Driven two-photon Jaynes–Cummings model: lowest level of a sector

A doublet (σz = ±1, σ₊ = σ₋† = |↑⟩⟨↓|) couples to an untruncated oscillator a. In units of a's quantum,
H = a†a + 0.25σz + 0.2(a²σ₊ + a†²σ₋) + (σ₊ + σ₋).
Enclose the lowest energy E among the states that H connects to |0,↓⟩ (no quanta).

Bounds, which may include a small safety margin, are rounded outwards (lower ones down, upper ones up). Gaps, misses and percentage errors come from the printed numbers.

a²σ₊ annihilates |0,↓⟩, and σ₊ and a†²σ₋ alternately generate |0,↓⟩, |0,↑⟩, |2,↓⟩, |2,↑⟩, |4,↓⟩, …. In this chain d(n) = ⟨n|H|n⟩ and β(n) = ⟨n−1|H|n⟩², counting sites from 0.
|2j,↓⟩: d(2j) = 2j − 0.25, β(2j) = 0.04(2j)(2j−1).
|2j,↑⟩: d(2j+1) = 2j + 0.25, β(2j+1) = 1.
Thus d = −0.25, 0.25, 1.75, 2.25, 3.75, 4.25, 5.75, 6.25, … and β = 0, 1, 0.08, 1, 0.48, 1, 1.2, 1, ….

For any weight q > 0, a link can lower the energy by at most qψ(n)² + (β/q)ψ(n−1)², by a completed square. So H ≥ diag R, with R(n) = d(n) − q(n) − β(n+1)/q(n+1) and q(0) = 0. The weights q(2j) = 2j and q(2j+1) = 1.25 give
R(2j) = 2j − 0.25 − 2j − 0.8 = −1.05,
R(2j+1) = 2j + 0.25 − 1.25 − 0.04(2j+1) = 1.92j − 1.04.
So R = −1.05, −1.04, −1.05, 0.88, −1.05, … and E ≥ R(0) = −1.05.

Now keep sites 0 to 3 exact. For the tail, q(2j) = 0.8(2j) and q(2j+1) = 2.5 give
R(2j) = 2j − 0.25 − 0.8(2j) − 0.4 = 0.4j − 0.65,
R(2j+1) = 2j + 0.25 − 2.5 − 0.05(2j+1) = 1.9j − 2.3.
Beyond site 3, R(n) ≥ R(4) = 0.15 ≥ x = −1.045, so there the pivots of H − x, eliminated inwards by p(n) = d(n) − x − β(n+1)/p(n+1), are at least q(n). From q(4) = 3.2, rounding down:
p(3): 3.295 − 0.48/3.2 → 3.145
p(2): 2.795 − 1/3.145 → 2.477
p(1): 1.295 − 0.08/2.477 → 1.262
p(0): 0.795 − 1/1.262 → 0.002
All are positive, so E ≥ −1.045. The state ψ = (20, −16, 2, −1) has Σψ² = 661 and Σdψ² = −100 + 64 + 7 + 2.25 = −26.75, and the links subtract 2(320√1 + 32√0.08 + 2√1) ≥ 662.1, so ⟨H⟩ ≤ (−26.75 − 662.1)/661 ≤ −1.042.

The coupling lowers the level by S = d(0) − E ≈ 0.793. Each row is a separate certificate, whose pivots keep more digits than the worked ones.
last site kept | lower (pivots) | upper (chain cut there) | gap/S | time
1 | −1.051 | −1.030 | 0.026 | 3 ms
2 | −1.0436 | −1.0417 | 0.0024 | 3 ms
3 | −1.043139 | −1.043065 | 9.3e-5 | 3 ms
4 | −1.0431177 | −1.0431131 | 5.8e-6 | 3 ms
5 | −1.04311529 | −1.04311517 | 1.5e-7 | 3 ms
6 | −1.0431152557 | −1.0431152508 | 6.2e-9 | 3 ms

The bound −1.05 misses by 0.87% of S, of which 70% is ⟨R⟩ − R(0) and 30% the dropped squares. Uncertified, ⟨a†a⟩ ≈ 0.0110 and ⟨σz⟩ ≈ −0.231.

Second-order perturbation theory about site 0 gives −0.25 − 1/0.5 ≈ −2.250, which is too low by 152% of S. Fourth order adds (1/0.5²)(1/0.5 − 0.08/2) ≈ 7.840, and the sum, 5.590, is too high by 836% of S.

With the couplings scaled by λ, new round weights, and the miss and S taken from each row's upper bound:
λ | bound from the least R | E | its miss/S
0.25 | −0.3750 | [−0.3540, −0.3539] | 20%
0.5 | −0.562500 | [−0.561520, −0.561519] | 0.31%
1.5 | −1.750 | [−1.550, −1.549] | 15%
2 | −2.250 | [−2.067, −2.066] | 10%
3 | −3.250 | [−3.127, −3.126] | 4.3%